⁷⁵Rb in the p3/2–f5/2–p1/2 shell model with a surface delta force, spin 11/2

⁷⁵Rb is modelled as nine protons and ten neutrons outside an inert ⁵⁶Ni core, in the finite basis of the orbits 1p3/2, 0f5/2 and 1p1/2 at ε = 0, 0.8 and 1.1 MeV. They interact only through the surface delta force −4πA δ(Ω₁₂), with all radial integrals set to 1 and A = 0.4 MeV for pairs of isospin 0 and 0.25 MeV for isospin 1. Bound E, the lowest of the 183 levels with spin I = 11/2.

Bounds are rounded outwards (lower ones down, upper ones up). Gaps come from the printed numbers, and each set of other percentages is rounded to sum to 100%, counting any unlisted rest.

Diagonal elements of the interaction V, in MeV:
p3/2–p3/2, J = 0…3: −0.50, −0.48, −0.10, −0.48
p3/2–f5/2, J = 1…4: −1.44, −0.57, −0.30, −0.57 (T = 0) and 0, −0.09, 0, −0.29 (T = 1)
p3/2–p1/2, J = 1, 2: −0.80, −0.48 (T = 0) and 0, −0.20 (T = 1)
f5/2–f5/2, J = 0…5: −0.75, −0.65, −0.17, −0.37, −0.07, −0.57
f5/2–p1/2, J = 2, 3: −0.32, −0.80 (T = 0) and −0.30, 0 (T = 1)
p1/2–p1/2, J = 0, 1: −0.25, −0.40
Between J = 0 pairs in p3/2, f5/2, p1/2, V ≈ [−0.50, −0.61, −0.35; −0.61, −0.75, −0.43; −0.35, −0.43, −0.25].

Average over all determinants of protons (p3/2)⁴ (f5/2)⁵, neutrons (p3/2)⁴ (f5/2)⁶. Pair counts times means of the unrounded V, isospin 0 then 1, are 10·(−0.4800) + 18·(−0.1667) for p3/2–p3/2, 22·(−0.6000) + 66·(−0.1250) for p3/2–f5/2 and 17.5·(−0.5143) + 37.5·(−0.1500) for f5/2–f5/2. With Σε = 8.8, this centroid, taken without regard to spin, is −35.08.

H is the sum over 171 pairs of V + (ε₁ + ε₂)/18, whose lowest eigenvalues, with their (J, T), are at least −2.336 (1, 0), −1.437 (0, 1), −1.326 (1, 0), −1.308 (2, 0) and −1.281 (3, 0). So E ≥ 171·(−2.336) ≥ −399.46. By Sasaki's bound one pair state holds at most (19 − 1)/2 = 9 pairs, so filling the multiplets gives E ≥ 27·(−2.336) + 27·(−1.437) + 27·(−1.326) + 45·(−1.308) + 45·(−1.281) ≥ −254.18.

Minimizing ⟨H⟩ over two-body density matrices that obey necessary conditions gives a lower bound. Coupled to good angular momentum, the matrix has 63 entries, with ⟨I²⟩ = 143/4 (which fixes the spin only on average) and ⟨T²⟩ ≥ 3/4. D, Q and G require ⟨O†O⟩ ≥ 0 for O = aa, a†a† and a†a, and T1 and T2 require ⟨O†O + OO†⟩ ≥ 0 for a†a†a† and a†a†a, in blocks labelled by the rank and isospin of O. Where a row's optimum clearly violates a block not yet imposed, one is named.
conditions | blocks, largest size | E ≥ | gap | violated eigenvalue | time
D | 10, 5 | −185.99 | 6985% | G(1, 0): −8.6 | 30 ms
DQ | 20, 5 | −41.38 | 196% | G(0, 1): −0.46 | 30 ms
DG | 22, 8 | −41.91 | 221% | Q(1, 0): −0.20 | 70 ms
DQG | 32, 8 | −39.35 | 100% | T2(1/2, 1/2): −0.080 | 80 ms
+T1 | 45, 22 | −39.35 | 100% | T2(1/2, 1/2): −0.080 | 0.2 s
+T2 | 60, 66 | −38.51 | 61% | – | 1 s
From above, diagonalization (340 states, 0.1 s) gives −37.21. So −38.51 ≤ E ≤ −37.21 MeV, with the lower bound from the +T2 row, whose own certificate isn't printed. Gaps to that upper bound are shares of 2.13 MeV, the trial state's gain below the centroid.

In the trial state, the DQG certificate's squares make up its gap of 2.14 MeV (G 53%, Q 47%). Of its 12 G blocks, these matter most. Listed, from unrounded values, are the lowest eigenvalue at the DQ optimum, the MeV lost if the block is dropped, its squares' value in the trial state, and the main transitions in its leading square.
block | eigenvalue | loss | value | transitions
(1, 0) | −0.28 | 0.59 | 0.20 | 52% f5/2→p3/2, 26% p3/2→p3/2, 12% p1/2→p1/2
(2, 0) | −0.25 | 0.19 | 0.36 | 43% p1/2→p3/2, 30% f5/2→p1/2, 17% p1/2→f5/2
(2, 1) | −0.21 | 0.069 | 0.33 | 29% p1/2→p3/2, 23% f5/2→p1/2, 16% f5/2→p3/2
(1, 1) | −0.07 | 0.018 | 0.16 | 41% f5/2→p3/2, 26% f5/2→f5/2, 13% p1/2→p1/2
(0, 1) | −0.46 | 0.017 | 0.09 | 63% p1/2→p1/2, 20% p3/2→p3/2, 17% f5/2→f5/2

The orbits' occupations (uncertified), and the number of pairs in the fullest J = 0 isotriplet:
optimum | p3/2 | f5/2 | p1/2 | pairs
DQ | 6.20 | 9.52 | 3.28 | 2.11
DQG | 6.97 | 9.13 | 2.90 | 2.39
+T1 | 6.97 | 9.13 | 2.90 | 2.39
+T2 | 7.03 | 9.28 | 2.69 | 2.58
diagonalization | 7.13 | 8.89 | 2.98 | 2.44

With ⟨H⟩ ≤ −37.21 added, the last rung proves that the lowest state has, on average, 5.72 to 7.98 nucleons in p3/2, 7.62 to 10.59 in f5/2 and 1.40 to 3.89 in p1/2. So f5/2 holds at least 0.41 fewer than the 11 of simple filling.